A waveguide of width 5 with one bulge

x | 0 | 2 | 4 | 7 | 13 | 14 | 16 | 17 | 23
ceiling | 5 | 8 | 8 | 9 | 9 | 10 | 9 | 7 | 5
floor | 0 | 0 | 0 | 0 | 0 | 0 | 0 | 0 | 0

Two hard walls run straight between these heights, and level beyond them. Bound the eigenvalues λₙ of −∇² below the continuum.

Bounds are rounded outwards (lower ones down, upper ones up), and all levels with the potential V are rounded down. Gaps and percentages come from the printed numbers, and those over 300% keep two significant digits.

The continuum's edge is π²/25 = 0.3947842. A cross-section of width w costs at least V = π²/w², so the lowest level of −f″ + Vf is a lower bound. Trial states f(x) times the local transverse ground state instead see W = V + (π²(a² + ab + b²)/3 + (a − b)²/4)/w², where a and b are the floor's and ceiling's slopes. So every level of −f″ + Wf is an upper bound (Born–Huang).

x | w | a, b | Ww²
0 to 2 | 5 to 8 | 0, 3/2 | 7π²/4 + 9/16 = 17.83
2 to 4 | 8 | 0, 0 | π² = 9.870
4 to 7 | 8 to 9 | 0, 1/3 | 28π²/27 + 1/36 = 10.26
7 to 13 | 9 | 0, 0 | π² = 9.870
13 to 14 | 9 to 10 | 0, 1 | 4π²/3 + 1/4 = 13.41
14 to 16 | 10 to 9 | 0, −1/2 | 13π²/12 + 1/16 = 10.75
16 to 17 | 9 to 7 | 0, −2 | 7π²/3 + 1 = 24.03
17 to 23 | 7 to 5 | 0, −1/3 | 28π²/27 + 1/36 = 10.26

At the energy edge − κ², the solution that decays on the left starts with f′/f = κ. By Sturm, a level lies lower exactly if f has a node or ends with f′/f < −κ. In unit steps, integrate with each step's least V at κ = 0.51, and with its largest W at κ = 0.48. The integration carries unrounded values.

to x | w there | least V | f′/f | largest W | f′/f
1 | 13/2 | 0.234 | 0.406 | 0.713 | 0.672
2 | 8 | 0.154 | 0.303 | 0.422 | 0.562
3 | 8 | 0.154 | 0.248 | 0.154 | 0.353
4 | 8 | 0.154 | 0.214 | 0.154 | 0.253
5 | 25/3 | 0.142 | 0.183 | 0.160 | 0.199
6 | 26/3 | 0.131 | 0.152 | 0.148 | 0.152
7 | 9 | 0.122 | 0.120 | 0.137 | 0.107
8 | 9 | 0.122 | 0.096 | 0.122 | 0.058
9 | 9 | 0.122 | 0.076 | 0.122 | 0.014
10 | 9 | 0.122 | 0.058 | 0.122 | −0.029
11 | 9 | 0.122 | 0.043 | 0.122 | −0.074
12 | 9 | 0.122 | 0.029 | 0.122 | −0.127
13 | 9 | 0.122 | 0.016 | 0.122 | −0.195
14 | 10 | 0.099 | −0.021 | 0.166 | −0.241
15 | 19/2 | 0.099 | −0.058 | 0.119 | −0.380
16 | 9 | 0.109 | −0.089 | 0.133 | −0.669
17 | 7 | 0.122 | −0.112 | 0.490 | −0.948
18 | 20/3 | 0.201 | −0.052 | 0.231 | −12.2
19 | 19/3 | 0.222 | 0.034 | 0.256 | node
20 | 6 | 0.246 | 0.137 | 0.285 | –
21 | 17/3 | 0.274 | 0.239 | 0.320 | –
22 | 16/3 | 0.307 | 0.328 | 0.361 | –
23 | 5 | 0.347 | 0.403 | 0.411 | –

The first ends above −0.51 with no node, so no level is below 0.1346. The second has a node, so λ₁ ≤ 0.1644. These and finer steps give these levels, where with V only the first is a bound:

step | levels with V | with W
1 | 0.1425, 0.2079, 0.2980, 0.3779 | 0.1622, 0.2598, 0.3605
1/4 | 0.1455, 0.2144, 0.3065, 0.38516 | 0.1586, 0.2486, 0.3465
1/32 | 0.1465, 0.2165, 0.3093, 0.38721 | 0.1576, 0.2456, 0.3427

Cutting off a lead 1.5 widths down with a Robin wall of coefficient κ leaves a tail that costs at least its threshold minus κ². So λₙ is at least the smaller of that and the cut region's n-th level, which finite elements bound by Lehmann–Goerisch. The same functions, with tails that decay at the rate κ, give upper bounds. Binding is the edge minus the upper bound.

n | κ | lower | upper | binding/edge | gap/binding
1 | 0.4923 | 0.152316 | 0.152318 | 61.4% | 0.00082%
2 | 0.4032 | 0.232157 | 0.232159 | 41.2% | 0.0012%
3 | 0.2635 | 0.325332 | 0.325334 | 17.6% | 0.0029%
4 | 0.03848 | 0.3932969 | 0.3933020 | 0.38% | 0.34%

Neumann cuts at x = 0 and 23 leave level 5 at or above 0.5024, so exactly four levels lie below the edge. Of the binding energies of the first four, in steps of 1/32, V gives 102%, 110%, 123% and 510%, and W gives 98%, 92%, 75% and nothing.